Free energy of the spin-½ Kitaev–Heisenberg model on the star (3.12.12) lattice at T = 8

The infinite star (3.12.12) lattice has sites A to F in each cell (x,y). With a bare letter meaning cell 0, the bonds of type 1 are the translates of A–B, C–D and E–F; those of type 2 are the translates of A–C, B–E(−1,0) and D–F; those of type 3 are the translates of A–F(0,−1), B–C and D–E. Each site has Pauli matrices X, Y, Z, and H is the sum of 3 XᵢXⱼ + YᵢYⱼ + ZᵢZⱼ over bonds of type 1, XᵢXⱼ + 3 YᵢYⱼ + ZᵢZⱼ over bonds of type 2 and XᵢXⱼ + YᵢYⱼ + 3 ZᵢZⱼ over bonds of type 3. Bound f = −T ln tr e^(−H/T) per site.

Bounds are rounded outwards (lower ones down, upper ones up). Gaps and their scale Δ come from the printed numbers, and Δ is rounded up.

Cover the lattice with copies of a tile of N sites. The product of their Gibbs states gives Nf ≤ −T ln tr e^(−H_tile/T) + ⟨cut bonds⟩ (Gibbs–Bogoliubov). For a lower bound, put bonds related by H's symmetries in one class, and divide each coupling in the tile by the share of its class that the tiles keep. H is then the mean of that tiling's symmetric images, and as f is concave in H, Nf is at least the scaled tile's free energy.

The tile 1 = A, 2 = B, 3 = C, 4 = D, 5 = E, 6 = F has the trace e^(1.99) + e^(1.76) + e^(1.76) + e^(1.63) + 2e^(1.55) + … ≈ 111.264, and the cut bonds average zero, so f ≤ −6.2825. Scaling 3–4 by 3 makes the trace e^(3.18) + e^(2.81) + e^(2.80) + e^(2.47) + 2e^(2.38) + … ≈ 202.65, so f ≥ −7.0820.

Now order the sites by y, then x, then letter. Give each a shield, a few earlier sites, and let h be its bonds to earlier sites. By strong subadditivity, f is at least the mean over sites of ⟨h⟩ − T[S(site and shield) − S(shield)]. Each term alone is at least −T ln λmax(R), where R is e^(−h/T) traced over the site.
A has the earlier neighbour F(0,−1), and R = 2.188. Its shield then grows by E(−1,0), F(1,−1), F(−1,0).
B has the earlier neighbours A, E(−1,0), and R has eigenvalues 2.116, 2.425 (×2), 2.568. Its shield then grows by F(1,−1), F(−1,0).
C has the earlier neighbours B, A, and R has eigenvalues 2.116, 2.425 (×2), 2.568. Its shield then grows by F(1,−1), F(−1,0).
D has the earlier neighbour C, and R = 2.188. Its shield then grows by F(1,−1), F(−1,0), F(2,−1).
E has the earlier neighbour D, and R = 2.188. Its shield then grows by F(1,−1), F(2,−1), F(−1,0).
F has the earlier neighbours E, D, and R has eigenvalues 2.116, 2.425 (×2), 2.568. Its shield then grows by F(−1,0), F(2,−1).
So −(4/3) ln(2.188 × 2.568 × 2.568 × 2.188 × 2.188 × 2.568) gives f ≥ −6.91. The Markov entropy decomposition instead minimizes that mean over density matrices that agree wherever their images under H's symmetries overlap, with shields grown to k sites. Its gap to the best tiling's f ≤ −6.2825 is given relative to Δ = 0.987, the most that the best lower bound lets f lie below −T ln 2.
k | unknown averages | f ≥ | gap/Δ | time
1 | 7 | −6.5501 | 27% | 0.1 s
2 | 14 | −6.5356 | 26% | 0.2 s
3 | 162 | −6.5356 | 26% | 0.5 s
4 | 588 | −6.5312 | 25% | 2 s

These are some uncertified averages in the density matrices that attain those bounds, with a dash where none of them holds the sites.
average | k = 1 | k = 2 | k = 4
⟨XX⟩ on A, B | −0.319 | −0.319 | −0.317
⟨YY⟩ on A, B | −0.113 | −0.107 | −0.107
⟨XX⟩ on C, D | −0.364 | −0.367 | −0.362
⟨YY⟩ on C, D | −0.184 | −0.166 | −0.165
⟨XX⟩ on A, E(−1,0) | 0.276 | 0.042 | 0.041
⟨XX⟩ on F(0,−1), E(−1,0) | – | −0.006 | −0.005
⟨XX⟩ on D, F(1,−1) | – | 0.002 | 0.0005
⟨XX⟩ on C, F(1,−1) | – | −0.005 | −0.0002

For comparison, the high-temperature series −T ln 2 − (33/4)T⁻¹ − (3/2)T⁻² + (1625/24)T⁻³ is no bound. It is set beside the bounds on f here.
T | k = 3 ≥ | tiles ≤ | series
32 | −22.440 | −22.380 | −22.438
16 | −11.604 | −11.483 | −11.595
8 | −6.536 | −6.282 | −6.468
4 | −4.530 | −3.992 | −3.871
2 | −4.029 | −3.063 | 2.577